Temple and Schur bounds for Cr₅Fe as a centred wheel with 5 spokes

Sites 1…5 are Cr³⁺ (s = 3/2); site 6 is Fe³⁺ (s = 5/2). H = Σ J Sᵢ·Sⱼ over 10 bonds (model values, cm⁻¹):
J = 35 on 1–6
J = 30 on 2–6, 3–6, 4–6
J = 20 on 5–6
J = 8 on 1–2, 1–5, 2–3, 3–4, 4–5
Bound E(S), the lowest energy of total spin S, and find the ground state's spin.

Bounds are rounded outwards (lower ones down, upper ones up), and the squared elements w and the terms of Schur's sum are rounded up. Errors and differences come from the printed numbers.

With S(…) summing spins, H is H₀ = 8 S(1,4)·S₅ + 8 S₂·S₃ + 30 S(1…5)·S₆ plus V = 8 S₁·S₂ + 5 S₁·S₆ + 8 S₃·S₄ − 10 S₅·S₆. If S(1,4), S(1,4,5), S(2,3) and S(1…5) have spins a, b, c and d, H₀ has Kambe's levels ε = −4 a(a+1) + 4 b(b+1) + 4 c(c+1) − 15 d(d+1) + 15 S(S+1) − 176.25. Piece by piece,
  5 S₁·S(2,6) ≥ −5×(3/2)×(4 + 1) = −37.5
  3 S₁·S₂ ≥ −3×(3/2)×(3/2 + 1) = −11.25
  8 S₃·S₄ ≥ −8×(3/2)×(3/2 + 1) = −30
  −10 S₅·S₆ ≥ −10×(3/2)×(5/2) = −37.5
Pairs in several pieces get their full J: 5 + 3 = 8 on 1–2. So V ≥ −37.5 − 11.25 − 30 − 37.5 = −116.25.

By Weyl, a sector's nth level is at least its nth ε − 116.25; ρ is this bound for n = 2. Its first Kambe state has ⟨H⟩ = η ≥ E, where each bond of V adds J × projection factors × the dot product of the groups it joins. V's squared elements w to other states follow from 6j symbols, and only nonzero ones are listed. Temple gives E ≥ η − Σw/(ρ − η) if η < ρ. The Schur complement gives E ≥ L if L < ρ and Σ w/(ε − 116.25 − L) ≤ η − L.

S = 5, 101 multiplets: (a, b, c, d) = (3, 9/2, 3, 15/2) at ε = −583.5, (3, 7/2, 3, 13/2) at −394.5, (3, 9/2, 2, 13/2) at −382.5, (2, 7/2, 3, 13/2) at −370.5, …
  η = −583.5 + 8×(1/3)×(1/2)×(27/2) + 5×(1/5)×(−85/4) + 8×(1/2)×(1/3)×(27/2) − 10×(1/5)×(−85/4) = −526.25, and ρ = −510.75.
  To (3, 7/2, 3, 13/2) at −394.5: w = (5 + 2×10)²×10/21 < 297.7
  To (2, 7/2, 3, 13/2) at −370.5: w = 5²×10/7 < 35.72
  To (3, 9/2, 3, 13/2) at −358.5: w = (5 − 10)²×8/21 < 9.524
  Temple: E ≥ −526.25 − 342.944/15.5 ≥ −548.38.
  Schur: L = −538.02 works, as 297.7/27.27 + 35.72/51.27 + 9.524/63.27 ≤ 10.917 + 0.697 + 0.151 = 11.765 ≤ 11.77.

S = 4, 134 multiplets: (a, b, c, d) = (3, 7/2, 3, 13/2) at ε = −544.5, (3, 9/2, 2, 13/2) at −532.5, (2, 7/2, 3, 13/2) at −520.5, (3, 9/2, 3, 13/2) at −508.5, …
  η = −544.5 + 8×(8/21)×(1/2)×(21/2) + 5×(8/39)×(−75/4) + 8×(1/2)×(8/21)×(21/2) − 10×(5/39)×(−75/4) = −6600/13, between −507.693 and −507.692, and ρ = −648.75.
  To (2, 7/2, 3, 13/2) at −520.5: w = (13×8 − 25×5 − 13×8)²×3/2704 < 17.34
  To (3, 9/2, 3, 13/2) at −508.5: w = (13×8 − 10×5 + 13×8 − 20×10)²×5/2704 < 3.262
  To (3, 5/2, 3, 11/2) at −377.5: w = (5 + 2×10)²×75/104 < 450.8
  To (2, 5/2, 3, 11/2) at −353.5: w = 5²×15/13 < 28.85
  To (3, 7/2, 3, 11/2) at −349.5: w = (8×5 − 5×10)²×10/1521 < 0.6575
  To (2, 7/2, 3, 11/2) at −325.5: w = 5²×10/507 < 0.4931
  To (3, 9/2, 3, 11/2) at −313.5: w = (5 + 2×10)²×25/12168 < 1.285
  Temple fails, as η ≥ ρ.
  Schur: L = −648.76 works, as 17.34/12.01 + 3.262/24.01 + 450.8/155.01 + 28.85/179.01 + 0.6575/183.01 + 0.4931/207.01 + 1.285/219.01 ≤ 1.444 + 0.136 + 2.909 + 0.162 + 0.004 + 0.003 + 0.006 = 4.664 ≤ 141.067. Only L < ρ stops L from rising, although V doesn't couple the first state to the second.

S = 3, 150 multiplets: (a, b, c, d) = (3, 5/2, 3, 11/2) at ε = −497.5, (3, 7/2, 2, 11/2) at −493.5, (2, 5/2, 3, 11/2) at −473.5, (3, 9/2, 1, 11/2) at −473.5, …
  η = −497.5 + 8×(17/35)×(1/2)×(15/2) + 5×(17/77)×(−65/4) + 8×(1/2)×(17/35)×(15/2) − 10×(1/77)×(−65/4), between −484.186 and −484.185, and ρ = −609.75.
  To (2, 5/2, 3, 11/2) at −473.5: w = (33×8 − 65×5 − 33×8)²×8/29645 < 28.51
  To (2, 7/2, 2, 11/2) at −469.5: w = (8 + 8)²×9/2240 < 1.029
  To (3, 7/2, 3, 11/2) at −469.5: w = (11×8 − 10×5 + 11×8 − 20×10)²×1755/379456 < 25.33
  To (2, 7/2, 3, 11/2) at −445.5: w = (11×8 − 10×5 − 11×8)²×117/1897280 < 0.1542
  To (3, 3/2, 3, 9/2) at −352.5: w = (5 + 2×10)²×36/55 < 409.1
  To (3, 5/2, 3, 9/2) at −332.5: w = (17×5 − 10)²×54/29645 < 10.25
  To (2, 3/2, 3, 9/2) at −328.5: w = 5²×252/275 < 22.91
  To (2, 5/2, 3, 9/2) at −308.5: w = 5²×6912/148225 < 1.166
  To (3, 7/2, 3, 9/2) at −304.5: w = (5 + 2×10)²×675/94864 < 4.448
  To (2, 7/2, 3, 9/2) at −280.5: w = 5²×9/94864 < 0.002372
  Temple fails, as η ≥ ρ.
  Schur: L = −609.76 works, as 28.51/20.01 + 1.029/24.01 + 25.33/24.01 + 0.1542/48.01 + 409.1/141.01 + 10.25/161.01 + 22.91/165.01 + 1.166/185.01 + 4.448/189.01 + 0.002372/213.01 ≤ 1.425 + 0.043 + 1.055 + 0.004 + 2.902 + 0.064 + 0.139 + 0.007 + 0.024 + 0.001 = 5.664 ≤ 125.574. Only L < ρ stops L from rising, although V doesn't couple the first state to the second.

S = 2, 140 multiplets: (a, b, c, d) = (3, 5/2, 2, 9/2) at ε = −446.5, (3, 3/2, 3, 9/2) at −442.5, (3, 7/2, 1, 9/2) at −434.5, (2, 5/2, 2, 9/2) at −422.5, …
  η = −446.5 + 8×(17/35)×(1/2)×5 + 5×(17/63)×(−55/4) + 8×(1/2)×(17/35)×5 − 10×(1/63)×(−55/4) = −37249/84, between −443.441 and −443.44, and ρ = −558.75.
  To (2, 5/2, 2, 9/2) at −422.5: w = (18×8 − 55×5 − 18×8)²×8/19845 < 30.49
  To (2, 3/2, 3, 9/2) at −418.5: w = (8 + 8)²×21/50 = 107.52
  To (3, 7/2, 2, 9/2) at −418.5: w = (9×8 − 10×5 + 9×8 − 20×10)²×55/14112 < 43.8
  To (2, 7/2, 1, 9/2) at −410.5: w = (8 + 8)²×9/1400 < 1.646
  To (2, 5/2, 3, 9/2) at −398.5: w = (8 + 8)²×88/1225 < 18.4
  To (2, 7/2, 2, 9/2) at −394.5: w = (9×8 − 10×5 − 9×8)²×11/211680 < 0.13
  To (2, 7/2, 3, 9/2) at −370.5: w = (8 + 8)²×33/39200 < 0.2156
  To (3, 3/2, 2, 7/2) at −331.5: w = (5 + 2×10)²×5/9 < 347.3
  To (3, 5/2, 2, 7/2) at −311.5: w = (17×5 − 10)²×5/3969 < 7.087
  To (2, 3/2, 2, 7/2) at −307.5: w = 5²×7/9 < 19.45
  To (2, 5/2, 2, 7/2) at −287.5: w = 5²×128/3969 < 0.8063
  To (3, 7/2, 2, 7/2) at −283.5: w = (5 + 2×10)²×25/7056 < 2.215
  To (2, 7/2, 2, 7/2) at −259.5: w = 5²×1/21168 < 0.001182
  Temple fails, as η ≥ ρ.
  Schur: L = −558.76 works, as 30.49/20.01 + 107.52/24.01 + 43.8/24.01 + 1.646/32.01 + 18.4/44.01 + 0.13/48.01 + 0.2156/72.01 + 347.3/111.01 + 7.087/131.01 + 19.45/135.01 + 0.8063/155.01 + 2.215/159.01 + 0.001182/183.01 ≤ 1.524 + 4.479 + 1.825 + 0.052 + 0.419 + 0.003 + 0.003 + 3.129 + 0.055 + 0.145 + 0.006 + 0.014 + 0.001 = 11.655 ≤ 115.319. Only L < ρ stops L from rising, although V doesn't couple the first state to the second.

Diagonalization certifies −528.24822 ≤ E(5) ≤ −528.24821. Errors from that upper end, relative to η − E ≈ −526.25 + 528.24821 = 1.99821, with Schur and Ritz keeping the lowest Kambe states exactly:
  Weyl: ≥ −699.75 (8583%)
  Temple: ≥ −548.38 (1007%)
  1 state: ≥ −538.02 (489%), ≤ −526.25 (100%)
  2 states: ≥ −528.98 (37%), ≤ −528.01 (12%)
  3 states: ≥ −528.99 (37%), ≤ −528.01 (12%)
  5 states: ≥ −528.275 (1.3%), ≤ −528.214 (1.7%)
  9 states: ≥ −528.24908 (0.044%), ≤ −528.2466 (0.081%)
Schur's bound holds at every size, but need not rise with it.
Second-order perturbation theory, −526.25 − 297.7/189 − 35.72/213 − 9.524/225 ≈ −528.04, is too high by 10% of η − E.

For other spins Weyl gives E(6) ≥ −519.75 from (3, 9/2, 3, 15/2), E(1) ≥ −507.75 from (3, 3/2, 2, 7/2), E(0) ≥ −448.75 from (3, 3/2, 1, 5/2), and no less for the rest. That leaves S = 2, 3, 4 and 5 open. With every sector diagonalized, E(5) ≤ −528.24821 and any other spin has E ≥ −511.346, so 5 is lowest, by at least 16.90221 cm⁻¹.